Density-matrix bounds for the cyanomethyl anion (H₂CCN⁻) as the C2–N bond stretches, (6e, 6o)

The model geometry is Cs, with these bond lengths in Å: C1–C2 1.39; C2–N 1.19; C1–H1, C1–H2 1.09. Angles: C1–C2–N 180°, H1–C1–C2 119°, H1–C1–H2 116°. From there C2–N is set to r = 1, 1.19, 1.4, 1.7 and 2 Å, the pieces moving rigidly. At each point H is the Coulomb Hamiltonian of 6 electrons in the 6 natural orbitals of a ¹A′ CASSCF/cc-pVDZ solution, with 8 inner orbitals (7 a′, 1 a″) kept full. This finite model is defined by its integrals in double precision, and its lower bounds say nothing about the continuum.

Orbitals at 1.19 Å (Cs labels; main atomic weights):
1 (a′): σ(C2–N); N 2p 55%, C2 2p 25%
2 (a′): π(C2–N); N 2p 67%, C2 2p 29%
3 (a″): π(C2–N); N 2p 55%, C2 2p 44%
4 (a″): π*(C2–N); C2 2p 51%, N 2p 44%
5 (a′): π*(C1–C2, C2–N); C2 2p 50%, N 2p 32%
6 (a′): σ*(C2–N); C2 2s 36%, N 2p 25%, N 2s 17%

E(r) is H's lowest singlet eigenvalue, in millihartree (mEh) from −131.299 hartree. The correlation energy will mean its depth below the restricted Hartree–Fock solution of H that is reached from Φ, the closed-shell determinant of these orbitals with most weight in that state. How do the lower bounds hold up along this path, and do MP2 or coupled cluster fall below them?

Energy bounds are rounded outwards (lower ones down, upper ones up), and MP2, CCSD and CCSD(T) energies towards E. The bounds' gaps, and the percentages that follow, come from the printed numbers.

⟨H⟩ is linear in the one- and two-electron density matrices (the moments), so its minimum under conditions that every state obeys is a lower bound, here certified in interval arithmetic. The minimizing moments are called the optimum. With annihilators a, occupations n = a†a and their total N, ⟨B†B⟩ ≥ 0 for any linear combination B of monomials aa (D), a†a† (Q) or a†a (G). For aaa (T1) or a†aa (T2), the three-electron terms cancel in ⟨B†B + BB†⟩ ≥ 0. The moments are spin-invariant, and obey the sum rules ⟨X(N − 6)⟩ = ⟨XS_z⟩ = 0 for X = 1 or a†a.

Full CI gives the trial state Ψ (¹A′), which is numerically exact, so the gaps below are the lower bounds' own slack.
r | natural occupations | weight of Φ | correlation energy | E ≤
1 Å | 1.99 1.97 1.97 0.03 0.03 0.01 | 0.96 | 86.6 | −1.886
1.19 Å | 1.98 1.96 1.94 0.06 0.04 0.02 | 0.94 | 112 | −112.054
1.4 Å | 1.96 1.94 1.91 0.10 0.06 0.04 | 0.91 | 140 | −61.265
1.7 Å | 1.92 1.92 1.81 0.19 0.08 0.08 | 0.84 | 172 | 60.65
2 Å | 1.93 1.87 1.64 0.36 0.13 0.07 | 0.74 | 182 | 151.33

Lower bounds, with each gap as a share of the correlation energy:
r | DQ | DQG | DQG+T1 | DQG+T1+T2
1 Å | −369 (424%) | −3.98 (2.4%) | −3.356 (1.7%) | −2.156 (0.31%)
1.19 Å | −637 (469%) | −115.69 (3.2%) | −114.68 (2.3%) | −112.626 (0.51%)
1.4 Å | −794 (523%) | −67.81 (4.7%) | −65.97 (3.4%) | −62.404 (0.81%)
1.7 Å | −952 (589%) | 47.35 (7.7%) | 52.19 (4.9%) | 58.38 (1.3%)
2 Å | −1022 (645%) | 132.62 (10%) | 140.66 (5.9%) | 148.26 (1.7%)
mean seconds | 0.02 | 0.06 | 0.1 | 0.5

Next is the DQG optimum, uncertified. An eigenvalue is the least value of a condition's mean square over B with coefficients of norm 1 (– if above −10⁻⁵).
r | DQG gap | largest difference from Ψ's occupations | T1 eigenvalue | T2 eigenvalue | gap closed by T1
1 Å | 2.094 | 0.0021 | −0.0010 | −0.0014 | 30%
1.19 Å | 3.636 | 0.0057 | −0.0019 | −0.0027 | 28%
1.4 Å | 6.545 | 0.014 | −0.0058 | −0.0080 | 28%
1.7 Å | 13.30 | 0.032 | −0.014 | −0.021 | 36%
2 Å | 18.71 | 0.025 | −0.016 | −0.030 | 43%

At 1.19 Å, Ψ has the leading weights |222000⟩ 0.942, |211110⟩ 0.016, |220200⟩ 0.015 (digits are occupations of that point's natural orbitals, in order). The DQG optimum violates T1, for example on orbitals 1 [σ(C2–N)], 2 [π(C2–N)] and 6 [σ*(C2–N)]. Take B₁ = a₆↑a₂↓a₂↑ and B₂ = a₆↑a₁↓a₁↑ (braces are anticommutators).
rounded mean of | Ψ | DQG
{B₁†, B₁} = n₂↑n₂↓n₆↑ + (1−n₂↑)(1−n₂↓)(1−n₆↑) = 1 − n₂↑ − n₂↓ − n₆↑ + n₂↑n₂↓ + n₂↑n₆↑ + n₂↓n₆↑ | 0.0169 | 0.0179
{B₂†, B₂} = n₁↑n₁↓n₆↑ + (1−n₁↑)(1−n₁↓)(1−n₆↑) | 0.0007 | −0.0001
{B₁†, B₂} = [n₆↑ + (1−n₆↑)]a†₂↑a†₂↓a₁↓a₁↑ = a†₂↑a†₂↓a₁↓a₁↑ | 0.0020 | 0.0033
The last column's −0.0001 for B₂ is already impossible, and the cross term makes it worse. For B = B₁ − 4B₂, ⟨B†B + BB†⟩ = 0.0179 − 16×0.0001 − 8×0.0033 = −0.0101, against 0.0121 in Ψ. Alone, this 2×2 block gives E ≥ −115.63, closing 1.7% of the gap.

That optimum also violates T2, for example on orbitals 1 [σ(C2–N)], 2 [π(C2–N)], 4 [π*(C2–N)], 5 [π*(C1–C2, C2–N)] and 6 [σ*(C2–N)]. Take B₁ = a†₄↓a₆↑a₁↑ and B₂ = a†₄↓a₅↑a₂↑.
rounded mean of | Ψ | DQG
{B₁†, B₁} = n₁↑(1−n₄↓)n₆↑ + (1−n₁↑)n₄↓(1−n₆↑) = n₄↓ − n₁↑n₄↓ + n₁↑n₆↑ − n₄↓n₆↑ | 0.0008 | 0.0002
{B₂†, B₂} = n₂↑(1−n₄↓)n₅↑ + (1−n₂↑)n₄↓(1−n₅↑) | 0.0009 | −0.0001
{B₁†, B₂} = [(1−n₄↓) + n₄↓]a†₁↑a†₆↑a₅↑a₂↑ = a†₁↑a†₆↑a₅↑a₂↑ | 0.0005 | 0.0008
The last column's −0.0001 for B₂ is already impossible, and the cross term makes it worse. For B = B₁ − B₂, ⟨B†B + BB†⟩ = 0.0002 − 0.0001 − 2×0.0008 = −0.0015, against 0.0007 in Ψ. Alone, this 2×2 block gives E ≥ −115.63, closing 1.7% of the gap.

At 2 Å, where the DQG gap is largest in mEh, Ψ has the leading weights |222000⟩ 0.744, |220200⟩ 0.132, |211110⟩ 0.039. The DQG optimum violates T1, for example on orbitals 1 [π(C2–N)], 2 [σ(C2–N)] and 6 [π*(C1–C2, C2–N)]. Take B₁ = a₆↑a₂↓a₂↑ and B₂ = a₆↑a₁↓a₁↑.
rounded mean of | Ψ | DQG
{B₁†, B₁} = n₂↑n₂↓n₆↑ + (1−n₂↑)(1−n₂↓)(1−n₆↑) = 1 − n₂↑ − n₂↓ − n₆↑ + n₂↑n₂↓ + n₂↑n₆↑ + n₂↓n₆↑ | 0.042 | 0.043
{B₂†, B₂} = n₁↑n₁↓n₆↑ + (1−n₁↑)(1−n₁↓)(1−n₆↑) | 0.005 | 0.001
{B₁†, B₂} = [n₆↑ + (1−n₆↑)]a†₂↑a†₂↓a₁↓a₁↑ = a†₂↑a†₂↓a₁↓a₁↑ | 0.012 | 0.021
In the last column the cross term's size exceeds the Cauchy–Schwarz limit √(0.043×0.001) = 0.007. For B = B₁ − 2B₂, ⟨B†B + BB†⟩ = 0.043 + 4×0.001 − 4×0.021 = −0.037, against 0.014 in Ψ. Alone, this 2×2 block gives E ≥ 132.89, closing 1.4% of the gap.

That optimum also violates T2, for example on orbitals 2 [σ(C2–N)], 3 [π(C2–N)], 4 [π*(C2–N)] and 5 [σ*(C2–N)]. Take B₁ = a†₅↓a₅↑a₃↑ and B₂ = a†₄↓a₅↑a₂↑.
rounded mean of | Ψ | DQG
{B₁†, B₁} = n₃↑n₅↑(1−n₅↓) + (1−n₃↑)(1−n₅↑)n₅↓ = n₅↓ + n₃↑n₅↑ − n₃↑n₅↓ − n₅↑n₅↓ | 0.0352 | 0.0453
{B₂†, B₂} = n₂↑(1−n₄↓)n₅↑ + (1−n₂↑)n₄↓(1−n₅↑) | 0.0064 | −0.0005
{B₁†, B₂} = −[n₅↑ + (1−n₅↑)]a†₃↑a†₄↓a₅↓a₂↑ = −a†₃↑a†₄↓a₅↓a₂↑ | −0.0069 | −0.0149
The last column's −0.0005 for B₂ is already impossible, and the cross term makes it worse. For B = B₁ + 2B₂, ⟨B†B + BB†⟩ = 0.0453 − 4×0.0005 − 4×0.0149 = −0.0163, against 0.0332 in Ψ. Alone, this 2×2 block gives E ≥ 132.72, closing 0.5% of the gap.

MP2, CCSD (iterated from the CISD amplitudes) and CCSD(T) are floating-point values for the same H, on the restricted Hartree–Fock solution that Φ relaxes to. A ? means that the printed bounds do not decide. Unmarked values lie above E.
r | HOMO–LUMO gap (hartree) | MP2 | CCSD | CCSD(T)
1 Å | 1.04 | 4.5 | −1.44 | −1.46
1.19 Å | 0.80 | −107.7 | −110.87 | −110.99
1.4 Å | 0.63 | −59.65 | −58.4 | −59.1
1.7 Å | 0.46 | 70.9 | 66.9 | 64.3
2 Å | 0.35 | 203.8 | 161.0 | 148.5 ?
None of the values shown falls below a lower bound.

One point's lower bound and another's upper bound enclose E(2 Å) − E(1.19 Å), which the trial energies put at 263.384.
conditions | at least | at most | width over that
DQG | 132.62 − (−112.054) = 244.674 | 151.33 − (−115.69) = 267.02 | 8.5%
DQG+T1 | 140.66 − (−112.054) = 252.714 | 151.33 − (−114.68) = 266.01 | 5.0%
DQG+T1+T2 | 148.26 − (−112.054) = 260.314 | 151.33 − (−112.626) = 263.956 | 1.4%
DQG proves that 1.19 Å is the lowest of these points in this orbital space, whereas DQ cannot rule out 1 Å, 1.4 Å, 1.7 Å or 2 Å.